Casimir bounds for Fe₃Cr₂ as a fan of 3 triangles

Sites 1, 4 are Cr³⁺ (s = 3/2); sites 2, 3, 5 are Fe³⁺ (s = 5/2). H = Σ J Sᵢ·Sⱼ over 7 bonds (model values, cm⁻¹):
J = 20 on 1–5, 2–3, 2–5, 3–5, 4–5
J = 12 on 1–2, 3–4
Bound E₀, the lowest of its 3456 energies, by splitting H into solvable pieces.

Bounds are rounded outwards (lower ones down, upper ones up). Gaps, the slack and its shares come from the printed numbers.

If H is a sum of pieces, E₀ is at least the sum of their lowest eigenvalues. S(A) sums the spins on the sites A, so S(A)² = Σ s(s+1) + 2Σ Sᵢ·Sⱼ. Two such spins of sizes a and b, coupled to c (written a ⊗ b → c), have S(A)·S(B) = [c(c+1) − a(a+1) − b(b+1)]/2. Images are under (1 4)(2 3).

Minimizing each bond, E₀ ≥ −2×12×(3/2)×(5/2 + 1) − 2×20×(3/2)×(5/2 + 1) − 3×20×(5/2)×(5/2 + 1) = −861. That would need S₅·S(1,2,3,4) = −2×5.25 − 2×8.75 = −28, below its minimum −22.5.

A star is a site with some of its neighbours. A linear program shares the couplings among stars:
  18 S₅·S(1,2,3,4) ≥ −18×(5/2)×(8 + 1) = −405
  2 S₂·S(1,3,5) ≥ −2×(5/2)×(13/2 + 1) = −37.5; likewise S₃·S(2,4,5)
  2 S₁·S(2,5) ≥ −2×(3/2)×(5 + 1) = −18; likewise S₄·S(3,5)
  8 S₂·S(1,3) ≥ −8×(5/2)×(4 + 1) = −100; likewise S₃·S(2,4)
Pairs in several pieces get their full J: 8 + 2×2 = 12 on 1–2; 18 + 2 = 20 on 1–5, 2–5; 2×8 + 2×2 = 20 on 2–3 (and pairs equivalent by symmetry). So E₀ ≥ −405 − 2×37.5 − 2×18 − 2×100 = −716. No weights do better: ⟨Sᵢ·Sⱼ⟩ = −4 on 1–2, 3–4; −5 on 1–5, 4–5; −8.5 on 2–3; −6.25 on 2–5, 3–5 obeys all such inequalities at this energy. But it makes S(2,3,5)² = 26.25 + 2×(−8.5 − 2×6.25) = −15.75, below its minimum 0.75.

Adding triangles:
  6 S(1,2,5)² ≥ 6×(1/2)×(3/2) = 4.5; likewise S(3,4,5)²
  4 S(2,3,5)² ≥ 4×(1/2)×(3/2) = 3
  8 S₅·S(1,4) ≥ −8×(5/2)×(3 + 1) = −80
  12 S₂·S₃ ≥ −12×(5/2)×(5/2 + 1) = −105
Pairs in several pieces get their full J: 12 + 8 = 20 on 1–5, 2–3, 2–5 (and pairs equivalent by symmetry). Subtract the squares' s(s+1) terms, 12×3.75 + 36×8.75 = 360. So E₀ ≥ 2×4.5 + 3 − 80 − 105 − 360 = −533. Bicliques such as S(1,3)·S(2,5) gain nothing.

S(A)², S(B)² and S(A)·S(B) commute, so mixed pieces are solvable too, bonded or not:
  20 S₅·S(1,2,3,4) + 6.525 S(1,2,3,4)² is least at 5/2 ⊗ 3 → 1/2: 20×(−10) + 6.525×12 = −121.7
  −4.6 S(1,4)·S(2,3) + 0.575 S(1,4)² + 3.475 S(2,3)² is least at 0 ⊗ 0 → 0: −4.6×0 + 0.575×0 + 3.475×0 = 0
  −7.1 S₁·S(3,4) + 1.775 S(3,4)² is least at 3/2 ⊗ 3 → 9/2: −7.1×4.5 + 1.775×12 = −10.65 [2 images]
  −1.35 S₁·S₃ ≥ −1.35×(3/2)×(5/2) = −5.0625; likewise S₂·S₄
Pairs in several pieces get their full J: 13.05 + 3.55 − 4.6 = 12 on 1–2; 13.05 − 1.35 − 4.6 − 7.1 = 0 on 1–3; 13.05 + 1.15 − 2×7.1 = 0 on 1–4; 13.05 + 6.95 = 20 on 2–3 (and pairs equivalent by symmetry). Subtract the squares' s(s+1) terms, 23.55×8.75 + 17.75×3.75 = 272.625. So E₀ ≥ −121.7 − 2×10.65 − 2×5.0625 − 272.625 = −425.75.

Any state's mean energy bounds E₀ from above. A collinear state with 2, 5 down frustrates 2–5, 3–4 and gives −2×125 − 2×75 − 45 + 45 + 125 = −275. In a coupled state Sᵢ acts as gᵢS(A) (projection theorem), with g = 1 at first. Joining A to B adds the energy K times the product S(A)·S(B), where K = Σ J gᵢgⱼ over the bonds between them:
  Align S(1,3) to 4: g = 3/8 for s = 3/2 and 5/8 for s = 5/2.
  Align S(2,4) to 4: g = 3/8 for s = 3/2 and 5/8 for s = 5/2.
  S(1,3) with S(2,4), 4 ⊗ 4 → 3: product (12 − 20 − 20)/2 = −14, K = 2×12×(3/8)×(5/8) + 20×(5/8)×(5/8) = 13.4375, energy −188.125; g scales by 1/2 and 1/2.
  S(1,2,3,4) with S₅, 3 ⊗ 5/2 → 1/2: product (0.75 − 12 − 8.75)/2 = −10, K = 2×20×(3/16) + 2×20×(5/16) = 20, energy −200.
So E₀ ≤ −188.125 − 200 = −388.125, with S = 1/2.

method | certified E₀ | relative gap to −413.68
7 bonds | ≥ −861.00 | 108%
+ 21 stars | ≥ −716.00 | 73%
+ 3 triangles | ≥ −533.00 | 29%
+ 2 bicliques | ≥ −533.00 | 29%
6 pieces as above | ≥ −425.75 | 2.9%
best mixed pieces found (<0.1 s) | ≥ −425.63 | 2.9%
SDP, ⟨O†O⟩ ≥ 0 for O linear in the spins (6 moments, <0.1 s) | ≥ −477.64 | 15%
SDP, O quadratic (37 moments, <0.1 s) | ≥ −416.04 | 0.57%
collinear | ≤ −275.00 | 34%
coupled | ≤ −388.12 | 6.2%
diagonalization (blocks ≤ 68, <0.1 s) | −413.69 to −413.68 | 0

Uncertified ⟨Sᵢ·Sⱼ⟩, averaged over images, in the ground state (coupled state in brackets): −1.17 (−3.28) on 1–2, −4.00 (−1.88) on 1–5, −6.78 (−5.47) on 2–3, −2.25 (−3.13) on 2–5. The last split's slack, −413.68 + 425.75 = 12.07, divides among its pieces by how far their means in that state (from unrounded correlations) exceed their minima:
piece | mean | minimum | share with images
−4.6 S(1,4)·S(2,3) + 0.575 S(1,4)² + 3.475 S(2,3)² | 4.3 | 0 | 36%
−7.1 S₁·S(3,4) + 1.775 S(3,4)² | −9.16 | −10.65 | 25%
−1.35 S₁·S₃ | −3.77 | −5.0625 | 21%
20 S₅·S(1,2,3,4) + 6.525 S(1,2,3,4)² | −119.5 | −121.7 | 18%

Diagonalization finds S = 3/2 for the ground state, not the coupled state's 1/2. It puts other total spins, led by 1/2, above −411.26, so at least 2.42 cm⁻¹ higher.